Moment bounds for a linear bridge between two e_g² ions

The cluster has five orbitals and six electrons, with model parameters in eV:
- ion A: orbitals z² and x²−y² at ε = −11, with x²−y² raised by 0.3; U = 8, J = 1
- ligand L: orbital z at ε = −3; U = 3
- ion B: orbitals z² and x²−y² at ε = −11, with x²−y² raised by 0.3; U = 8, J = 1
Each atom has Σ εᵢnᵢ + U Σ nᵢ↑nᵢ↓, plus Kanamori's (U − 5J/2)nᵢnⱼ − 2J Sᵢ·Sⱼ + J(c†ᵢ↑c†ᵢ↓cⱼ↓cⱼ↑ + h.c.) for each pair of its orbitals. The hopping −t Σσ (c†ᵢσ cⱼσ + h.c.) has t = 1.5 for A(z²)–L(z) and B(z²)–L(z).

E(S) is this finite model's lowest energy with total spin S, measured from −36.4 eV, the rounded minimum without hopping. Do high-degree operators on single atoms or bilinears between atoms give the better lower bound?

Bounds are rounded outwards (lower ones down, upper ones up). Gaps and percentages come from the printed numbers, and those marked ≤ are rounded up.

Writing n(s) for n electrons with spin s, the interacting atoms have these lowest energies at and near their fillings:
- A and B: 1(1/2) at −11; 2(0) at −14.744; 2(1) at −16.7; 3(1/2) at −13.7
- L: 0(0) at 0; 1(1/2) at −3; 2(0) at −3

Without hopping, a lowest state has 2(1) on A, 2(0) on L and 2(1) on B, at −16.7 − 3 − 16.7. With it, numerical eigenvectors give E(0) ≤ −1.3564, E(1) ≤ −1.2884 and E(2) ≤ −1.0980. For certified lower bounds we minimize ⟨H⟩ over symmetric moments that make ⟨X†Y⟩ positive semidefinite for X and Y in one list for the whole cluster, in a state annihilated by Σnᵢ − 6, by the total Sᶻ − S and S⁺, and by operators that lead to an impossible sector. The list always has 1, c, c† and the bilinears within each atom.

One route adds the bilinears between atoms, which gives the D, Q and G conditions. The other makes each interacting atom's density matrix positive, and adds the spin-½ parts of its cubic operators c†cc and quintic ones c†c†ccc, with adjoints, in which just one orbital, a hopping one, appears an odd number of times. For example, with A's orbitals numbered in order, the commutator of c₁↑ with that atom's energy is −11c₁↑ + 8n₁↓c₁↑ + 5n₂↑c₁↑ + 6n₂↓c₁↑ − S⁻₂c₁↓ + c†₁↓c₂↓c₂↑. Spin dressing adds Sᶻc↑ + S⁻c↓, with an ion's spin and another atom's hopping electron.

constraints | moments for each S | seconds | E(0) ≥ | E(1) ≥ | E(2) ≥ | gap/|E(0)|
atomic density matrices | 29, 52, 52 | 0.2 | −2.197 | −1.915 | −1.0981 | 62%
those + cubic | 52, 98, 98 | 0.4 | −1.4106 | −1.3792 | −1.0981 | 4.0%
those + cubic + quintic | 90, 174, 174 | 0.5 | −1.4091 | −1.3762 | −1.0981 | 3.9%
DQG | 44, 91, 91 | 0.3 | −1.3856 | −1.2886 | −1.0981 | 2.2%
DQG + atomic density matrices | 47, 96, 96 | 0.5 | −1.3854 | −1.2886 | −1.0981 | 2.1%
both routes | 99, 200, 200 | 0.8 | −1.3632 | −1.2885 | −1.0981 | 0.50%
both + spin dressing | 120, 248, 248 | 0.9 | −1.3605 | −1.2885 | −1.0981 | 0.30%

For the singlet, which hopping takes down to −1.36 eV, the atomic route leaves 1.8 times the gap that DQG does. The trial states put the triplet 68 meV above the singlet, and the table proves at least 67.9 meV. These are some uncertified optimal moments for S = 0, each rounded on its own, where a hop is Σσ (c†c + h.c.).

mean of | first row | with cubic | DQG | last row | trial state, symmetrized
electrons in A(z²) | 1.211 | 1.170 | 1.166 | 1.163 | 1.162
electrons in A(x²−y²) | 1.000 | 1.000 | 1.001 | 1.000 | 1.000
electrons in L(z) | 1.577 | 1.660 | 1.666 | 1.675 | 1.676
spin squared on A | 1.736 | 1.763 | 1.763 | 1.778 | 1.781
hop A(z²)–L(z) | 1.155 | 0.847 | 0.853 | 0.833 | 0.829
spin product of A and B | −1.577 | −1.637 | −1.655 | −1.671 | −1.675

Scaling every hopping changes the comparison as follows, leaving out S = 2 (within 1 meV throughout).

S | factor | E(S) ≤ | with cubic | gap | DQG | gap
0 | 0.25 | −0.09303 | −0.09387 | 0.90% | −0.09329 | 0.28%
0 | 0.5 | −0.3641 | −0.3747 | 2.9% | −0.3676 | 0.96%
0 | 2 | −4.4868 | −4.5695 | 1.8% | −4.5836 | 2.2%
0 | 4 | −12.3100 | −12.546 | 1.9% | −12.3852 | 0.61%
1 | 0.25 | −0.092353 | −0.0935 | 1.2% | −0.092354 | ≤0.01%
1 | 0.5 | −0.35538 | −0.3694 | 3.9% | −0.35539 | ≤0.01%
1 | 2 | −4.35806 | −4.497 | 3.2% | −4.35812 | ≤0.01%
1 | 4 | −12.24290 | −12.351 | 0.88% | −12.24291 | ≤0.01%